A rational local energy for a three-term power-law potential in five dimensions

(a) A particle in five dimensions has H = −∇² + V with V = 4r³ − r/4 + 1/r (ħ²/2m = 1). E₀ is its lowest energy with angular momentum ℓ = 1. Bound E₀ by Barta's inequality, with a polynomial factor in the positive function, and by a trial state.
(b) As in (a), with V = 4r³ − r/4 + 6/r.
(c) As in (a), with V = 4r³ − r/4 + 16/r.

Bounds are rounded outwards (lower ones down, upper ones up). Gaps and percentages come from the rounded numbers as printed.

(a) Writing ψ = rYf(r), with Y a spherical harmonic, makes f a radial function in 7 dimensions, with ∇²f = f″ + 6f′/r and weight r⁶.

If f > 0 and U = Hf/f, the energy of any gf is ∫f²(g′² + Ug²) with the same weight, so E₀ ≥ inf U.

Take f = φ = e^(−3r). Then
  f′/φ = −3
  ∇²f/φ = 9 − 18/r
  U = 4r³ − r/4 − 9 + 19/r
  r(U − 66/5) = 4r⁴ − r²/4 − 111r/5 + 19 = (r − 9/8)²(4r² + 9r + 239/16) + 3r/160 + 97/1024 ≥ 0
so E₀ ≥ 66/5 = 13.2.

Take f = (1 − 3r + 9r²/2)φ with φ = e^(−5r). It is positive, as 9r²/2 − 3r + 1 = (9/2)(r − 1/3)² + 1/2. Then
  f′/φ = −45r²/2 + 24r − 8
  ∇²f/φ = 225r²/2 − 300r + 208 − 48/r
  U = (18r⁵ − 12r⁴ + 23r³/8 − 447r²/4 + 1217r/4 − 211 + 49/r)/(1 − 3r + 9r²/2)
  r(9r² − 6r + 2)(U − 15) = 36r⁶ − 24r⁵ + 23r⁴/4 − 717r³/2 + 1397r²/2 − 452r + 98 = (r − 6/5)²[r(r − 1/2)²(36r + 492/5) + (19307/100)(r − 7/12)² + 1001r/5400 + 3773/1600] + 3088r³/3375 + 91r²/1875 ≥ 0
so E₀ ≥ 15.

Upper bound. The mean energy of any trial state is at least E₀. The state f = e^(−a²r²/2) has ⟨rⁿ⁺²⟩/⟨rⁿ⟩ = (n + 7)/(2a²) and ⟨r⟩ = 16/(5√π·a), and kinetic energy 7a²/2. So ⟨H⟩ = 7a²/2 + 256/(5√π·a³) − 4/(5√π·a) + 16a/(15√π), which has a minimum near a = 1.63, and a = 5/3 gives E₀ ≤ 175/18 + 6912/(625√π) − 12/(25√π) + 16/(9√π) < 16.70.

So 15.00 ≤ E₀ ≤ 16.70, a gap of 12% of the height above the bottom of the well (14.3). Numerically (uncertified) E₀ ≈ 16.629. On the same scale the lower bounds 13.20 and 15.00 miss it by 24% and 11%, and the upper by 0.50%.

(b) Take f = φ = e^(−3r). Then
  f′/φ = −3
  ∇²f/φ = 9 − 18/r
  U = 4r³ − r/4 − 9 + 24/r
  r(U − 88/5) = 4r⁴ − r²/4 − 133r/5 + 24 = 4(r² − 17/12)² + (133/12)(r − 6/5)² + 11/900 ≥ 0
so E₀ ≥ 88/5 = 17.6.

Take f = (1 − 3r + 4r²)φ with φ = e^(−9r/2). It is positive, as 4r² − 3r + 1 = 4(r − 1/2)² + r. Then
  f′/φ = −18r² + 43r/2 − 15/2
  ∇²f/φ = 81r² − 963r/4 + 737/4 − 45/r
  U = (16r⁵ − 12r⁴ + 3r³ − 321r²/4 + 529r/2 − 809/4 + 51/r)/(1 − 3r + 4r²)
  r(4r² − 3r + 1)(U − 39/2) = 16r⁶ − 12r⁵ + 3r⁴ − 633r³/4 + 323r² − 887r/4 + 51 = (r − 5/8)²[r(r − 5/4)²(16r + 48) + (407/4)(r − 9/8)² + r + 2145/23168] + (931/2896)(r − 321/224)² ≥ 0
so E₀ ≥ 39/2 = 19.5.

Upper bound. The state f = e^(−a²r²/2) has ⟨rⁿ⁺²⟩/⟨rⁿ⟩ = (n + 7)/(2a²) and ⟨r⟩ = 16/(5√π·a), and kinetic energy 7a²/2. So ⟨H⟩ = 7a²/2 + 256/(5√π·a³) − 4/(5√π·a) + 32a/(5√π), which has a minimum near a = 1.56, and a = 8/5 gives E₀ ≤ 224/25 + 25/(2√π) − 1/(2√π) + 256/(25√π) < 21.51.

So 19.50 ≤ E₀ ≤ 21.51, a gap of 17% of the height above the bottom of the well (12.0). Numerically (uncertified) E₀ ≈ 21.324. On the same scale the lower bounds 17.60 and 19.50 miss it by 31% and 15%, and the upper by 1.6%.

(c) Take f = φ = e^(−2r). Then
  f′/φ = −2
  ∇²f/φ = 4 − 12/r
  U = 4r³ − r/4 − 4 + 28/r
  r(U − 207/8) = 4r⁴ − r²/4 − 239r/8 + 28 = (r − 5/4)²(4r² + 10r + 14) + (9/2)(r − 7/6)² ≥ 0
so E₀ ≥ 207/8 > 25.87.

Take f = (1 − 3r + 7r²/2)φ with φ = e^(−9r/2). It is positive, as 7r²/2 − 3r + 1 = (7/2)(r − 3/7)² + 5/14. Then
  f′/φ = −63r²/4 + 41r/2 − 15/2
  ∇²f/φ = 567r²/8 − 873r/4 + 709/4 − 45/r
  U = (14r⁵ − 12r⁴ + 25r³/8 − 561r²/8 + 274r − 901/4 + 61/r)/(1 − 3r + 7r²/2)
  r(7r² − 6r + 2)(U − 7649/276) = 28r⁶ − 24r⁵ + 25r⁴/4 − 23063r³/69 + 32857r²/46 − 34909r/69 + 122 = (r − 4/3)²[(r − 2/3)²(28r² + 88r + 4769/36) + 64(r − 1/3)² + 2r/23 + 2845/4968] + (7693/1656)(r − 8/9)² ≥ 0
so E₀ ≥ 7649/276 > 27.71.

Upper bound. The state f = e^(−a²r²/2) has ⟨rⁿ⁺²⟩/⟨rⁿ⟩ = (n + 7)/(2a²) and ⟨r⟩ = 16/(5√π·a), and kinetic energy 7a²/2. So ⟨H⟩ = 7a²/2 + 256/(5√π·a³) − 4/(5√π·a) + 256a/(15√π), which has a minimum near a = 1.44, and a = 3/2 gives E₀ ≤ 63/8 + 2048/(135√π) − 8/(15√π) + 128/(5√π) < 30.58.

A more flexible state does better. Take f = (1 − r/3)φ with φ = r⁵ e^(−6r), so that f′/φ = 2r − 8 + 5/r. Averaging over the normalized φ², ⟨rⁿ⁺¹⟩/⟨rⁿ⟩ = (n + 17)/12, so ⟨1/r²⟩ = 3/5, ⟨1/r⟩ = 3/4, ⟨r⟩ = 17/12, ⟨r²⟩ = 17/8, ⟨r³⟩ = 323/96, ⟨r⁴⟩ = 1615/288 and ⟨r⁵⟩ = 11305/1152. Then
  norm = ⟨r²/9 − 2r/3 + 1⟩ = 17/72 − 17/18 + 1 = 7/24
  kinetic = ⟨4r² − 32r + 84 − 80/r + 25/r²⟩ = 17/2 − 136/3 + 84 − 60 + 15 = 13/6
  potential = ⟨4r⁵/9 − 8r⁴/3 + 143r³/36 + r²/6 + 55r/36 − 32/3 + 16/r⟩ = 11305/2592 − 1615/108 + 46189/3456 + 17/48 + 935/432 − 32/3 + 12 = 68683/10368
and E₀ ≤ (13/6 + 68683/10368)/(7/24) = 13021/432 < 30.15.

So 27.71 ≤ E₀ ≤ 30.15, a gap of 23% of the height above the bottom of the well (10.4). Numerically (uncertified) E₀ ≈ 30.011. On the same scale the lower bounds 25.87 and 27.71 miss it by 40% and 22%, and the upper bounds 30.58 and 30.15 by 5.5% and 1.3%.